Ising model on the checkerboard lattice, with J₁, J₂, J₂′, J₃, J₅ and J₆

The infinite checkerboard lattice consists of the integer points (x, y) with x + y odd, with metric R² = x² + y². Only symmetries that also keep the grid of points with x and y both even count. Each site has a spin σ = ±1, and H = Σ J σᵢσⱼ, counting each pair once, with couplings labelled by symmetry class.

class | R² | example | pairs per site
1 | 2 | (1,0) to (0,1) | 2
2 | 4 | (−1,0) to (1,0) | 1
2′ | 4 | (0,1) to (2,1) | 1
3 | 8 | (−1,0) to (1,2) | 2
5 | 16 | (−3,0) to (1,0) | 1
6 | 18 | (3,0) to (0,3) | 2

Bound the ground-state energy per site, E₀, for (J₁, J₂, J₂′, J₃, J₅, J₆) = (−8, 4, 3, 2, −1, 1) and (10, 5, −5, 2, 1, −1).

With spatial averages C = ⟨σᵢσⱼ⟩, the energy per site is E = 2J₁C₁ + J₂C₂ + J₂′C₂′ + 2J₃C₃ + J₅C₅ + 2J₆C₆. An inequality that holds in every state of a small cluster can be averaged over all the cluster's symmetry images. That makes it a linear constraint on these moments in any configuration, periodic or not. Below, a, b, c, … are the values on a cluster's sites, in order, and brackets give the classes of their pairs. Each step adds a constraint that the last optimum violates, and minimizes E again. The steps were picked from a wider search, with the final certificate known.

For (−8, 4, 3, 2, −1, 1), E = −16C₁ + 4C₂ + 3C₂′ + 4C₃ − C₅ + 2C₆. Term by term, E ≥ −30 at the moments (C₁, C₂, C₂′, C₃, C₅, C₆) = (1, −1, −1, −1, 1, −1).
On the straight row a (0,−1), b (1,0), c (2,1) [ab, bc in class 1; ac in 3], ⟨(a−b+c)²⟩ = 3 − 4C₁ + 2C₃ ≥ 1, as the sum is odd, so L₁ = 1 − 2C₁ + C₃ ≥ 0. It was −2 at the last optimum; now linear programming gives E ≥ −22 at (1, −1, −1, 1, 1, −1).
On the right triangle a (−1,0), b (1,0), c (0,1) [ac, bc in 1; ab in 2], (a+b−c)² ≥ 1 gives L₂ = 1 − 2C₁ + C₂ ≥ 0. It was −2; now E ≥ −14 at (1, 1, −1, 1, 1, −1).
On (1,0), (0,1), (2,1) [ab, ac in 1; bc in 2′], (b+c−a)² ≥ 1 gives L₃ = 1 − 2C₁ + C₂′ ≥ 0. It was −2, but (0, −1, −1, −1, 1, −1) still reaches −14.
On (−1,0), (1,0), (1,2) [ab in 2; bc in 2′; ac in 3], (a+b+c)² ≥ 1 gives L₄ = 1 + C₂ + C₂′ + C₃ ≥ 0. It was −2; now E ≥ −12 at (1/3, −1/3, −1/3, −1/3, 1, −1).
On a (1,0), b (−3,0), c (0,3), d (3,0) [da in 2; ab in 5; bc, cd in 6], one of a = b, b ≠ c, c ≠ d, d ≠ a must fail. Their failure rates obey (1 − C₅)/2 + 2(1 + C₆)/2 + (1 + C₂)/2 ≥ 1, or L₅ = 2 + C₂ − C₅ + 2C₆ ≥ 0. It was −4/3; now E ≥ −32/3 at (1/3, −1/3, −1/3, −1/3, 1, −1/3).
On the centred square a (0,−1), b (2,−1), c (1,0), d (0,1), e (2,1) [ac, bc, cd, ce in 1; ad, be in 2; ab, de in 2′; ae, bd in 3], ⟨(a+b−c+d+e)²⟩ = 5 − 8C₁ + 4C₂ + 4C₂′ + 4C₃ ≥ 1, so L₆ = 1 − 2C₁ + C₂ + C₂′ + C₃ ≥ 0. It was −2/3; now E ≥ −10 at (1/2, 0, 0, 0, 1, −1/2).
On a (0,−1), b (1,0), c (3,0), d (2,1), e (0,3) [ab, bd, cd in 1; bc in 2; ad, de in 3; ac, be in a further class 4, with R² = 10; ae in 5; ce in 6], ⟨(b+c+e−a−d)²⟩ = 5 − 6C₁ + 2C₂ − 2C₅ + 2C₆ ≥ 1, so L₇ = 2 − 3C₁ + C₂ − C₅ + C₆ ≥ 0. It was −1; now E ≥ −19/2 at (1/2, 0, 0, 0, −1/2, −1).
On a (0,−1), b (2,−1), c (−1,0), d (1,0), e (0,1), f (2,1), g (−1,2), k (1,2), add these lines, whose means follow the arrows:
  −2(ac + fk) − 4(bd + eg) − 6(ad + ce + df + ek) − 8de → −44C₁
  4(ae + cd) + 3(bf + gk) → 14C₂
  4(dk + ef) + 3(ab + cg) → 14C₂′
  4(af + ck) → 8C₃
  4bg → 4C₆
  ag + bc + bk + fg − 2(ak + cf) → 0, in class 4
Over 2⁸ states the least sum is −20, so L₈ = 10 − 22C₁ + 7C₂ + 7C₂′ + 4C₃ + 2C₆ ≥ 0. It was −3; now E ≥ −42/5 at (3/10, −2/5, 2/5, −2/5, −1/5, −9/10).
On the sites of L₈, add:
  −2(ac + de + fk) − 3(bd + eg) − 4(ad + ce + df + ek) → −28C₁
  3(bf + gk) + 2(ae + cd) → 10C₂
  3(ab + cg) + 2(dk + ef) → 10C₂′
  4(af + ck) − (be + dg) → 6C₃
  4bg → 4C₆
  ag + bc + bk + fg − 2(ak + cf) → 0, in class 4
Over 2⁸ states the least sum is −14, so L₉ = 7 − 14C₁ + 5C₂ + 5C₂′ + 3C₃ + 2C₆ ≥ 0. It was −1/5; now E ≥ −25/3 at (1/3, −1/3, 1/3, −1/3, 0, −2/3).
The certificate is E + 25/3 = (13/6)L₁ + (1/6)L₆ + L₇ + (1/6)L₈ + (1/3)L₉, in which no term is negative. From above, a search of periodic cells suggests σ = −1 only at (1,−2), (0,−1), (1,0), (3,0), (0,1), (0,5), with periods (4,0), (2,6) (12-site cell). Per cell 8 of 24, 6 of 12, 6 of 12, 16 of 24, 4 of 12 and 20 of 24 pairs are antiparallel, and the moments are (1/3, 0, 0, −1/3, 1/3, −2/3), so E₀ = −25/3.
Relative to the ordering energy (a uniformly random configuration’s energy minus this one’s), 25/3, the gap went 260%, 164%, 68%, 68%, 44%, 28%, 20%, 14%, 0.80%, 0, and dropping one constraint reopens it to 44% (L₁), 0.80% (L₆), 12% (L₇), 2.0% (L₈) or 0.80% (L₉). The simpler choice of σ = −1 only at (1,0), (0,1), (2,1), (1,2), with periods (4,0), (0,4) (8-site 2×2 cell) has moments (0, −1, 1, −1, 1, 0), so the certificate's nonzero terms are L₈ = 6 and L₉ = 4, and it lies (1/6)·6 + (1/3)·4 = 7/3 above the lower bound.

For (10, 5, −5, 2, 1, −1), E = 20C₁ + 5C₂ − 5C₂′ + 4C₃ + C₅ − 2C₆. With L₁ to L₉, E ≥ −37 at (−1, −1, 1, −1, −1, 1).
On the sites of L₂, (a+b+c)² ≥ 1 gives L₁₀ = 1 + 2C₁ + C₂ ≥ 0. It was −2; now E ≥ −27 at (−1, 1, 1, −1, −1, 1).
On the sites of L₁, (a+b+c)² ≥ 1 gives L₁₁ = 1 + 2C₁ + C₃ ≥ 0. It was −2; now E ≥ −19 at (−1, 1, 1, 1, −1, 1).
On (0,−1), (1,0), (3,2) [ab in 1; bc in 3; ac in 6], (a+b−c)² ≥ 1 gives L₁₂ = 1 + C₁ − C₃ − C₆ ≥ 0. It was −2; now E ≥ −53/3 at (−1/3, −1/3, 1, −1/3, −1, 1).
On (−1,0), (3,0), (1,2) [ac, bc in 3; ab in 5], (a+b+c)² ≥ 1 gives L₁₃ = 1 + 2C₃ + C₅ ≥ 0. It was −2/3; now E ≥ −17 at (−1/2, 0, 1, 0, −1, 1/2).
On a (1,0), b (1,−2), c (−2,1), d (0,1) [da in 1; ab, cd in 2′; bc in 6], one of a = b, b = c, c = d, d ≠ a must fail. Their failure rates obey 2(1 − C₂′)/2 + (1 − C₆)/2 + (1 + C₁)/2 ≥ 1, or L₁₄ = 2 + C₁ − 2C₂′ − C₆ ≥ 0. It was −1; now E ≥ −15 at (−1, 1, 1, 1, −1, −1).
On a (2,1), b (0,1), c (−1,0), d (3,0) [bc, da in 1; ab in 2′; cd in 5], one of a = b, b ≠ c, c ≠ d, d ≠ a must fail. Their failure rates obey (1 − C₂′)/2 + 2(1 + C₁)/2 + (1 + C₅)/2 ≥ 1, or L₁₅ = 2 + 2C₁ − C₂′ + C₅ ≥ 0. It was −2; now E ≥ −43/3 at (−1/3, −1/3, 1, −1/3, −1/3, −1/3).
On a (0,−1), b (−1,0), c (1,0), d (3,0), e (0,1), f (2,1), g (1,2), add:
  2ac + ab + be + cf + df → 6C₁
  bc + cd → 2C₂
  −(cg + ef) → −2C₂′
  af → C₃
  bd → C₅
  ad − ag → 0, in class 4
Over 2⁷ states the least sum is −4, so L₁₆ = 4 + 6C₁ + 2C₂ − 2C₂′ + C₃ + C₅ ≥ 0. It was −4/3; now E ≥ −41/3 at (−1/3, −1/3, 1/3, −1/3, −1/3, 1).
On (−2,−1), (1,0), (1,2) [bc in 2′; ab in 4; ac in 6], (a+b−c)² ≥ 1 gives 1 − C₂′ − C₆ + C₄ ≥ 0. On (1,0), (0,1), (5,2) [ab in 1; ac in a further class 7, with R² = 20; bc in a further class 8, with R² = 26], (a+b+c)² ≥ 1 gives 1 + C₁ + C₇ + C₈ ≥ 0. On (0,−3), (−3,0), (2,1) [ab in 6; ac in 7; bc in 8], (a−b+c)² ≥ 1 gives 1 − C₆ + C₇ − C₈ ≥ 0. On a (0,−1), b (−1,0), c (1,0), d (0,1), e (3,2) [ab, ac, bd, cd in 1; ad, bc in 2; ce in 3; de in 4; ae in 6; be in 7], ⟨(a+b+c+d−e)²⟩ = 5 + 8C₁ + 4C₂ − 2C₃ − 2C₆ − 2C₄ − 2C₇ ≥ 1, so 2 + 4C₁ + 2C₂ − C₃ − C₆ − C₄ − C₇ ≥ 0. Adding these four with weights 2, 1, 1 and 2 cancels C₄, C₇ and C₈ and leaves L₁₇ = 8 + 9C₁ + 4C₂ − 2C₂′ − 2C₃ − 5C₆ ≥ 0. It was −4/3; now E ≥ −27/2 at (−1/2, 0, 1/2, 0, 0, 1/2).
The certificate is E + 27/2 = (5/2)L₁₀ + (13/4)L₁₁ + (11/8)L₁₄ + L₁₆ + (1/8)L₁₇. Take σ = −1 only where 4x + y ≡ 0, 1, 2, 3, 9, 10, 11, 12 mod 16 (16-site cell). Per cell 24 of 32, 8 of 16, 4 of 16, 16 of 32, 8 of 16 and 8 of 32 pairs are antiparallel, which matches the optimum, so E₀ = −27/2.
Relative to the ordering energy, 27/2, the gap went 174%, 100%, 41%, 31%, 26%, 11%, 6.2%, 1.2%, 0, and dropping one constraint reopens it to 6.2% (L₁₀), 48% (L₁₁), 8.1% (L₁₄), 6.2% (L₁₆) or 1.2% (L₁₇). For general couplings the multipliers are (2J₁ − J₂′ − 4J₃ − 6J₅ + 6J₆)/2 on L₁₀, (2J₁ − 2J₂ + J₂′ + 4J₃ − 2J₅ − 2J₆)/4 on L₁₁, J₁ − J₂ − 2J₃ + J₆ on L₁₂, (2J₁ − 2J₂ − 5J₂′ − 4J₃ − 10J₅ + 6J₆)/8 on L₁₄, J₅ on L₁₆ and (2J₂ + J₂′ + 4J₃ + 2J₅ − 2J₁ − 6J₆)/8 on L₁₇. Varying J₂ alone, the proof holds for 9/2 ≤ J₂ ≤ 5. Below 9/2 the structure is beaten by σ = −1 only where x ≡ 0 mod 2 (2-site cell), with moments (−1, 1, 1, 1, 1, −1).

The searches whose results were kept took 1 s.